An electron in a fourfold-symmetric island with 13 facets

In nm, the crystal is cut out by z ≥ 0, x + y ≤ 3, x + 2z ≤ 4 and x + y + 3z ≤ 6, with their images under x → −x, y → −y and x ↔ y. Bound the lowest eigenvalue λ of the continuum −∇² with hard walls, and the confinement energy 38.1λ/m meV for an effective mass of m = 0.067 electron masses.

Bounds are rounded outwards (lower ones down, upper ones up). Gaps, percentages and energies in meV come from the printed bounds.

facet | copies | corners | area | distance from (0, 0, 1) | copies×area/distance
z = 0 | 1 | (0, −3, 0), (3, 0, 0), (0, 3, 0), (−3, 0, 0) | 18 | 1 | 18
x + y = 3 | 4 | (3, 0, 0), (0, 3, 0), (0, 3, 1/2), (1, 2, 1), (2, 1, 1), (3, 0, 1/2) | 5√2/2 | 3√2/2 | 20/3
x + 2z = 4 | 4 | (2, −1, 1), (3, 0, 1/2), (2, 1, 1), (0, 0, 2) | 3√5/2 | 2√5/5 | 15
x + y + 3z = 6 | 4 | (0, 0, 2), (2, 1, 1), (1, 2, 1) | √11/2 | 3√11/11 | 22/3

The volume is 6 + 10 + 4 + 2 = 22, and a ball of that volume has a lower level (Faber–Krahn), so λ ≥ 3.266. A trial state that is constant on scaled copies of the surface gives λ ≤ π²Σ(area/distance)/(3×volume) ≈ π²×47.000/(3×22.000), at most 7.029.

The section at height z has the area S = 18 for 0 ≤ z ≤ 1/2, 14 + 16z − 16z² for 1/2 ≤ z ≤ 1 and 56 − 56z + 14z² for 1 ≤ z ≤ 2. By Faber–Krahn in the plane it costs at least V = (2.4048255…)²π/S, so the lowest level of −f″ + Vf is a lower bound. With each slab's least V, integrate −f″ + Vf = 4.32f downwards from f(2) = 0:

down to z | largest S | V ≥ | −f′/f
1.9 | 0.1400 | 129 | 13.8
1.8 | 0.5600 | 32.4 | 7.24
1.7 | 1.260 | 14.4 | 4.83
1.6 | 2.240 | 8.11 | 3.52
1.5 | 3.500 | 5.19 | 2.67
1.4 | 5.040 | 3.60 | 2.05
1.3 | 6.860 | 2.64 | 1.56
1.2 | 8.960 | 2.02 | 1.15
1.1 | 11.34 | 1.60 | 0.783
1 | 14.00 | 1.29 | 0.442
0.9 | 15.44 | 1.17 | 0.118
0.8 | 16.56 | 1.09 | −0.206
0.7 | 17.36 | 1.04 | −0.549
0.6 | 17.84 | 1.01 | −0.936
0.5 | 18.00 | 1.00 | −1.40
0.4 | 18.00 | 1.00 | −2.03
0.3 | 18.00 | 1.00 | −2.97
0.2 | 18.00 | 1.00 | −4.73
0.1 | 18.00 | 1.00 | −9.72
0 | 18.00 | 1.00 | −598

With no node, λ ≥ 4.32. Among states even under x → −x and y → −y, Liu's Crouzeix–Raviart bound (8974 faces) puts the first two levels above 4.87 and 8.79. Given the second, Lehmann–Goerisch turns each Ritz upper bound into a lower one, here with polynomials on 72 tetrahedra:

degree | functions | lower | upper | gap/upper | time
2 | 82 | 5.30 | 5.61 | 5.5% | 20 ms
3 | 291 | 5.473 | 5.488 | 0.27% | 50 ms
4 | 708 | 5.4807 | 5.4835 | 0.051% | 0.1 s
6 | 2454 | 5.48225 | 5.48280 | 0.010% | 0.5 s

With 5.48225 ≤ λ ≤ 5.48280, the energy is 3117.51 to 3117.84 meV, of which Faber–Krahn proves 60% and the slices 79%. The lowest level that is odd under x → −x lies in [8.1681, 8.1730], by the same method, so it is 1527.0 to 1530.2 meV higher.